Necessary and sufficient conditions for the well e^(−r) − r²e^(−4r) to bind

In the continuum in three dimensions, H = −∇² − g v(r) (ħ = 1, mass ½), with v(r) = e^(−r) − r²e^(−4r). For angular momenta ℓ = 0, 1, 2, 3, 6, 7 and 12, bound the coupling at which the first bound state appears.

Bounds and their coefficients are rounded outwards (lower bounds down, sufficient couplings up). The table of lower bounds and the errors come from the printed numbers.

With t = ln r and λ = ℓ + ½, a sector binds exactly when some w(t), which stands for √r times the radial function, has ∫(w′² + λ²w²) dt < g∫q w² dt, where q = r²v. Hölder's inequality and the sharp Sobolev inequality on the line then require g^p I(p) ≥ C(2λ)^(2p−1), with I(p) = ∫q^p dt and C = p^p Γ(p)²/((p − 1)^(p−1) Γ(2p)) (Glaser–Martin–Grosse–Thirring). p = 1 is Bargmann's condition.

I(1) = ∫ [r e^(−r) − r³e^(−4r)] dr = 1 − 3/128 = 125/128 ≈ 0.976563, so g ≥ 256λ/125
I(5/4) = ∫ r^(3/2) (e^(−r) − r²e^(−4r))^(5/4) dr ≈ 0.739458, so g ≥ 3.2827λ^(6/5)
I(3/2) = ∫ r²(e^(−r) − r²e^(−4r))^(3/2) dr ≈ 0.573287, so g ≥ 3.7005λ^(4/3)
I(2) = ∫ [r³e^(−2r) − 2r⁵e^(−5r) + r⁷e^(−8r)] dr = 3/8 − 48/3125 + 315/1048576 ≈ 0.359940, so g ≥ 3.8493λ^(3/2)
I(3) = ∫ [r⁵e^(−3r) − 3r⁷e^(−6r) + 3r⁹e^(−9r) − r¹¹e^(−12r)] dr ≈ 0.155915, so g ≥ 3.5876λ^(5/3)
I(4) = ∫ [r⁷e^(−4r) − 4r⁹e^(−7r) + 6r¹¹e^(−10r) − 4r¹³e^(−13r) + r¹⁵e^(−16r)] dr ≈ 0.0719990, so g ≥ 3.3125λ^(7/4)
I(6) = ∫ [r¹¹e^(−6r) − 6r¹³e^(−9r) + 15r¹⁵e^(−12r) − 20r¹⁷e^(−15r) + 15r¹⁹e^(−18r) − 6r²¹e^(−21r) + r²³e^(−24r)] dr ≈ 0.0168058, so g ≥ 2.9479λ^(11/6)
p → ∞ is Hardy's bound. q peaks at r ≈ 2.04, where dq/dr = 4r³(r − 1)e^(−4r) − r(r − 2)e^(−r) vanishes, and q ≤ 0.53618 gives g ≥ 1.8650λ².

The resulting lower bounds on g are:
ℓ | p = 1 | 5/4 | 3/2 | 2 | 3 | 4 | 6 | ∞
0 | 1.02 | 1.428 | 1.468 | 1.36 | 1.13 | 0.984 | 0.827 | 0.466
1 | 3.07 | 5.33 | 6.35 | 7.07 | 7.05 | 6.73 | 6.19 | 4.19
2 | 5.12 | 9.85 | 12.5 | 15.2 | 16.521 | 16.46 | 15.81 | 11.6
3 | 7.16 | 14.7 | 19.6 | 25.2 | 28.94 | 29.667 | 29.30 | 22.8
6 | 13.3 | 31.0 | 44.8 | 63.7 | 81.2 | 87.6 | 91.17 | 78.7
7 | 15.3 | 36.8 | 54.3 | 79.0 | 103 | 112.5 | 118.5 | 104
12 | 25.6 | 68.0 | 107 | 170 | 241 | 275 | 302 | 291

As v never rises, the s wave also needs √g ∫√v dr ≥ π/2 (Calogero–Cohn), and ∫√v dr ≈ 1.97641 gives g ≥ 0.63. Martin's s-wave condition is g² ∫v dr ∫r²v dr ≥ 1. Here ∫v dr = 1 − 1/32 = 31/32 = 0.96875 and ∫r²v dr = 2 − 3/128 = 253/128 ≈ 1.97656, so g ≥ 0.72.

Any trial w gives a sufficient coupling, the left side's integral over the right's. Calogero's has a kink at r = R, and the Sobolev optimizers are smooth.
ℓ = 0: √min(r/R, R/r) with R = 1.8 gives 1/0.58442, or 1.72. √sech(ln(r/1.7)) gives (3π/8)/0.795360, or 1.4813.
ℓ = 1: min(r/R, R/r)^(3/2) with R = 1.9 gives 3/0.30375, or 9.88. sech(3 ln(r/1.9)/2) gives 4/0.551386, or 7.255.
ℓ = 2: min(r/R, R/r)^(5/2) with R = 2 gives 5/0.19960, or 25.1. sech²(5 ln(r/1.9)/4) gives 8/0.480728, or 16.642.
ℓ = 3: min(r/R, R/r)^(7/2) with R = 2 gives 7/0.14725, or 47.6. sech³(7 ln(r/1.9)/6) gives (64/5)/0.429941, or 29.772.
ℓ = 6: min(r/R, R/r)^(13/2) with R = 2 gives 13/0.081466, or 159.6. sech⁵(13 ln(r/2)/10) gives (6656/231)/0.314164, or 91.72.
ℓ = 7: min(r/R, R/r)^(15/2) with R = 2 gives 15/0.070813, or 212. sech⁸(15 ln(r/2)/16) gives (98304/2431)/0.337957, or 119.66.
ℓ = 12: min(r/R, R/r)^(25/2) with R = 1.9 gives 25/0.042540, or 588. sech⁸(25 ln(r/2)/16) gives (163840/2431)/0.212337, or 317.5.

A validated node count gives the true thresholds, and relative errors are measured from the middle of its interval. The table has them for the better upper bound and for the best finite p above. Its last columns share out the latter's loss, unless that is negligible, between the two inequalities, in the true state (uncertified).
ℓ | between | upper bound's error | p | its error | Hölder's share | Sobolev's
0 | 1.47872 and 1.47873 | 0.17% | 3/2 | 0.73% | 83% | 17%
1 | 7.1886 and 7.1887 | 0.92% | 2 | 1.7% | 64% | 36%
2 | 16.6011 and 16.6012 | 0.25% | 3 | 0.48% | 67% | 33%
3 | 29.7330 and 29.7331 | 0.13% | 4 | 0.22% | 69% | 31%
6 | 91.488 and 91.489 | 0.25% | 6 | 0.35% | 57% | 43%
7 | 119.530 and 119.531 | 0.11% | 6 | 0.86% | 55% | 45%
12 | 315.68 and 315.69 | 0.57% | 6 | 4.3% | 53% | 47%